32 + 12 unequal charges on the sphere S⁵ with the logarithmic repulsion −ln r

44 classical particles lie on the unit sphere in ℝ⁶: 32 of kind A with charge q = 1 and 12 of kind B with charge q = 6. A pair at chord distance r has the energy qq′ times −ln r. Enclose the lowest total energy E₀.

Bounds are rounded outwards (lower ones down, upper ones up). Unless stated otherwise, gaps come from the printed bounds.

With t = x·y = 1 − r²/2, two unit charges have f(t) = −½ ln(2 − 2t). The zonal polynomials of S⁵ are P₁ = t, P₂ = (6t² − 1)/5, P₃ = (8t³ − 3t)/5, P₄ = (80t⁴ − 48t² + 3)/35, … By the addition theorem, Σ_ij z_i z_j P_k(t_ij) ≥ 0 for any weights z.

First take z = q. Then any h = Σ c_k P_k ≤ f with c₁, c₂, … ≥ 0 gives E₀ ≥ [10816c₀ − 464h(1)]/2, as Σq = 104 and Σq² = 464. That is the Delsarte–Yudin problem for M = 676/29 ≈ 23.31 equal particles. If their low multipoles vanished, a particle's partners would have Σ t^j = M⟨t^j⟩ − 1, with the uniform average ⟨t^j⟩, that is −1, 2.8851, −1, 0.4569, … The best h of degree m touches f at the nodes t of their Gauss or Radau rule, with weights w, and proves 232 Σ w f. The table uses the unrounded t and w.
m | t (w) | f(t) | lower bound
1 | −0.045 (22.31) | −0.3685 | −1908
2 | −1 (2.73), 0.088 (19.58) | −0.6931, −0.3003 | −1803.2
3 | −0.526 (7.91), 0.220 (14.4) | −0.5580, −0.2226 | −1767.6

A single h touches f at the same t for all pairs, whatever their charges. Instead give pairs of the kinds a and b their own h_ab = c_ab + Σ G_k[a, b] P_k ≤ f. If the matrices G_k are positive semidefinite, each multipole term T_k = ½ Σ_ij q_i q_j G_k[a_i, a_j] P_k(t_ij) is nonnegative, and E is a constant plus Σ_pairs qq′(f − h_ab) + Σ T_k. A certificate of degree 4, checked in interval arithmetic, is
h_AA = −0.29745 + 0.5862 P₁ + 0.2872 P₂ + 0.1678 P₃ + 0.0711 P₄
h_AB = −0.30095 + 0.5616 P₁ + 0.2412 P₂ + 0.0978 P₃ + 0.0128 P₄
h_BB = −0.30646 + 0.5381 P₁ + 0.2026 P₂ + 0.0571 P₃ + 0.0024 P₄
The G_k pass an exact positivity test, with determinants 4.0×10⁻⁵, 9.3×10⁻⁶, 1.7×10⁻⁵, 6.8×10⁻⁶. The constant is qq′c_ab for each pair, less ½q² Σ_k G_k[a, a] for each particle:
E₀ ≥ 496 × (−0.29745) + 2304 × (−0.30095) + 2376 × (−0.30646) − 16 × 1.1123 − 216 × 0.8002 = −1759.71296.

Semidefinite programs give the best certificates. The middle columns are the dual optimum's nearest shell with at least 0.05 partners, as t (partners), and are uncertified.
degree | A around A | A around B | B around B | lower bound | seconds
1 | 0.024 (31) | −0.026 (32) | −0.078 (11) | −1906 | 0.08
2 | 0.207 (27.86) | 0.121 (27.06) | 0.028 (10.01) | −1801.0 | 0.1
4 | 0.546 (12.52) | 0.281 (18.6) | 0.088 (8.77) | −1759.54 | 0.1
5 | 0.565 (13.35) | 0.301 (14.26) | 0.093 (9.51) | −1758.51 | 0.1
6 | 0.597 (10.64) | 0.3 (14.74) | 0.095 (9.33) | −1758.08 | 0.3
10 | 0.596 (10.66) | 0.301 (14.72) | 0.095 (9.34) | −1758.08 | 0.3
18 | 0.596 (10.66) | 0.301 (14.72) | 0.095 (9.34) | −1758.08 | 0.5

The best of 698 numerical descents has its nearest pairs in these ranges (up to four in a row).
pairs | t (partners) | energy of all such pairs
A around A | 0.74 to −0.85 (31) | −124.1571
A around B | 0.43 to 0.15 (16.58), 0.06 to −0.73 (15.25), −0.85 (0.17) | −774.1876
B around B | 0.14 to 0.04 (8.17), −0.16 to −0.18 (0.67), −0.56 to −0.59 (1.33), −0.77 to −0.83 (0.83) | −858.1447
So −1758.08 ≤ E₀ ≤ −1756.48. Relative to the correlation energy (the 246.8 saved over random positions), the gap is 4.5% with a single h of degree 3, and with matrices 61% at degree 1, 18% at 2, 1.2% at 4, 0.82% at 5, 0.65% at 6, 0.65% at 10 and 0.65% at 18.

From unrounded values, the last gap comes from f − h on AB pairs (23%), f − h on BB pairs (16%), T₃ (15%), T₆ (14%) and other terms, each no larger (32% in all). In the degree-18 certificate, the top eigenvectors of G₁, G₂, …, times the charges, weight a B 5.71, 4.86, 3.17, 1.04, −0.82, −1.83 times as much as an A, against the charge ratio 6.